Weighted Anderson clusters for a spin-(½, ½, 1, ½) Heisenberg strip with four sites, two triangles and one pendant spin per cell

Each cell n ∈ ℤ has spins aₙ, bₙ, cₙ and dₙ of lengths ½, ½, 1 and ½ (ħ = 1), and

H = Σₙ [aₙ·bₙ + aₙ·cₙ + aₙ·aₙ₊₁ − 1.5 (bₙ·cₙ + cₙ·aₙ₊₁) + cₙ·dₙ].

Bound the ground-state energy per cell, e, by sharing each coupling among its copies in a finite cluster, equally and then optimally.

Gaps and percentage ranges come from the printed, rounded bounds, and the ranges are rounded outwards (lower ends down, upper ends up).

If the translates of K add up to H, then e is at least K's lowest level. All bounds are verified and rounded outwards. On the consecutive sites a₁, b₁, c₁, d₁, a₂ (written a₁…a₂), equal shares give

K = a₁·b₁ + a₁·c₁ + a₁·a₂ − (3/2) (b₁·c₁ + c₁·a₂) + c₁·d₁.

The sectors of K begin at −2 for total spin 0 (3 multiplets), −3.817 for 1 (6), −2.602 for 2 (4) and 0 for 3 (1). The lowest is a root of 8λ⁴ − 12λ³ − 102λ² + 208λ − 85. So e ≥ −3.817.

On a₁…c₂, equal shares give

K = (1/2) (a₁·b₁ + a₂·b₂ + a₁·c₁ + a₂·c₂) + a₁·a₂ − (3/4) (b₁·c₁ + b₂·c₂) + c₁·d₁ − (3/2) c₁·a₂.

The sectors of K begin at −3.7942 for total spin ½ (19 multiplets), −3.600 for 3/2 (24), −3.130 for 5/2 (16), −1.866 for 7/2 (6) and 0 for 9/2 (1). So e ≥ −3.795.

The lowest multiplet has ⟨a₁·b₁⟩ = −0.400 and ⟨a₂·b₂⟩ = −0.350; ⟨a₁·c₁⟩ = −0.691 and ⟨a₂·c₂⟩ = −0.701; ⟨b₁·c₁⟩ = 0.473 and ⟨b₂·c₂⟩ = 0.500. To first order, moving part of a positive coupling to a copy with a higher mean, or of a negative coupling to a copy with a lower mean, raises the level, though the joint optimum need not follow this for every copy. Optimizing and rounding gives

K = 0.25 a₁·b₁ + 0.75 a₂·b₂ + 0.25 a₁·c₁ + 0.75 a₂·c₂ + a₁·a₂ − 1.75 b₁·c₁ + 0.25 b₂·c₂ + c₁·d₁ − 1.5 c₁·a₂.

The sectors of K begin at −3.771 for total spin ½, −3.533 for 3/2, −2.997 for 5/2, −1.708 for 7/2 and 0 for 9/2. So e ≥ −3.771.

Matrix-product states of bond dimension χ give e ≤ −3.390 (χ = 2), −3.527 (χ = 4), −3.566 (χ = 8), −3.573 (χ = 16) and −3.575 (χ = 32 to 48). For 11 of the 22 clusters tried, picked by their results, the table has the lower bound with equal shares, that level's total spin, and the bound with optimized shares. A gap is the distance to −3.575 as a fraction of |e| ≈ 3.575.

cluster | spins | states | equal shares | total spin | gap | optimized | gap | time
a₁…a₂ | 5 | 48 | −3.817 | 1 | 6.8% | −3.817 | 6.8% | 0.01 s
d₁…a₃ | 6 | 96 | −3.817 | degenerate | 6.8% | −3.817 | 6.8% | 0.01 s
a₁…c₂ | 7 | 288 | −3.795 | ½ | 6.2% | −3.771 | 5.5% | 0.04 s
a₁…d₂ | 8 | 576 | −3.792 | 0 | 6.1% | −3.771 | 5.5% | 0.09 s
a₁…a₃ | 9 | 1152 | −3.731 | ½ | 4.4% | −3.679 | 2.9% | 0.1 s
b₁…b₃ | 9 | 1152 | −3.787 | ½ | 5.9% | −3.738 | 4.6% | 0.07 s
d₁…d₃ | 9 | 1152 | −3.792 | ½ | 6.1% | −3.771 | 5.5% | 0.07 s
c₁…c₃ | 9 | 1728 | −3.734 | 1 | 4.4% | −3.698 | 3.4% | 0.1 s
b₁…c₃ | 10 | 3456 | −3.692 | 3/2 | 3.3% | −3.670 | 2.7% | 0.2 s
c₁…a₄ | 11 | 6912 | −3.692 | 1 | 3.3% | −3.640 | 1.8% | 0.5 s
a₁…d₃ | 12 | 13824 | −3.680 | ½ | 2.9% | −3.642 | 1.9% | 1 s

So −3.640 ≤ e ≤ −3.575. The lower bound comes from the row c₁…a₄, whose shares are listed below. Optimized, a₁…a₃ already beats the −3.680 of twelve spins with equal shares. The cluster d₁…d₃, which cuts a₁·a₂, c₁·d₁, c₁·a₂ on the left and a₃·a₄, c₃·a₄ on the right, leaves an optimized gap of 0.196, which is 1.9 times the 0.104 of a₁…a₃, which cuts a₀·a₁, c₀·a₁ on the left and a₃·b₃, a₃·c₃, a₃·a₄ on the right. On a₁…a₃ optimizing gains 0.052. With the rest kept equal, reweighting aₙ·bₙ, aₙ·cₙ, aₙ·aₙ₊₁ and cₙ·dₙ alone recovers 76% of the unrounded gain; bₙ·cₙ and cₙ·aₙ₊₁ alone, 22% (separate gains need not add up).

On c₁…a₄, the rounded shares below, listed from left to right, prove e ≥ −3.640. At the optimum, some state of the lowest level gives all copies of a term one mean. The means are uncertified.

term | copies' means at equal shares | new shares | common mean at the optimum | trial state
aₙ·bₙ | −0.41, −0.36 | 0.33, 0.67 | −0.383 | −0.385
aₙ·cₙ | −0.74, −0.68 | 0.38, 0.62 | −0.682 | −0.673
aₙ·aₙ₊₁ | −0.26, −0.36 | 0.56, 0.44 | −0.298 | −0.266
bₙ·cₙ | 0.49, 0.49 | −1.09, −0.41 | 0.487 | 0.486
cₙ·dₙ | −0.97, −0.85, −0.84 | 0.07, 0.69, 0.24 | −0.882 | −0.876
cₙ·aₙ₊₁ | 0.40, 0.42, 0.49 | −0.57, −0.96, 0.03 | 0.443 | 0.432

The classical energy is −3, so fluctuations deepen it by 19.1 to 21.4%. Linear spin-wave theory gives −3.4918, above [−3.640, −3.575].

With coupling J on bₙ·cₙ and cₙ·aₙ₊₁, the cluster a₁…c₂ has these rounded best shares. The upper bounds use χ ≤ 16.

J | equal-share bound | shares of aₙ·bₙ | aₙ·cₙ | bₙ·cₙ | e ≥ | e ≤
−0.375 | −2.758 | 0.42, 0.58 | 0.44, 0.56 | −0.58, 0.205 | −2.735 | −2.596
−0.75 | −3.093 | 0.25, 0.75 | 0.25, 0.75 | −1, 0.25 | −3.072 | −2.906
−2.25 | −4.517 | 0.25, 0.75 | 0.25, 0.75 | −2.5, 0.25 | −4.492 | −4.273
−3 | −5.248 | 0.25, 0.75 | 0.25, 0.75 | −3.25, 0.25 | −5.223 | −4.990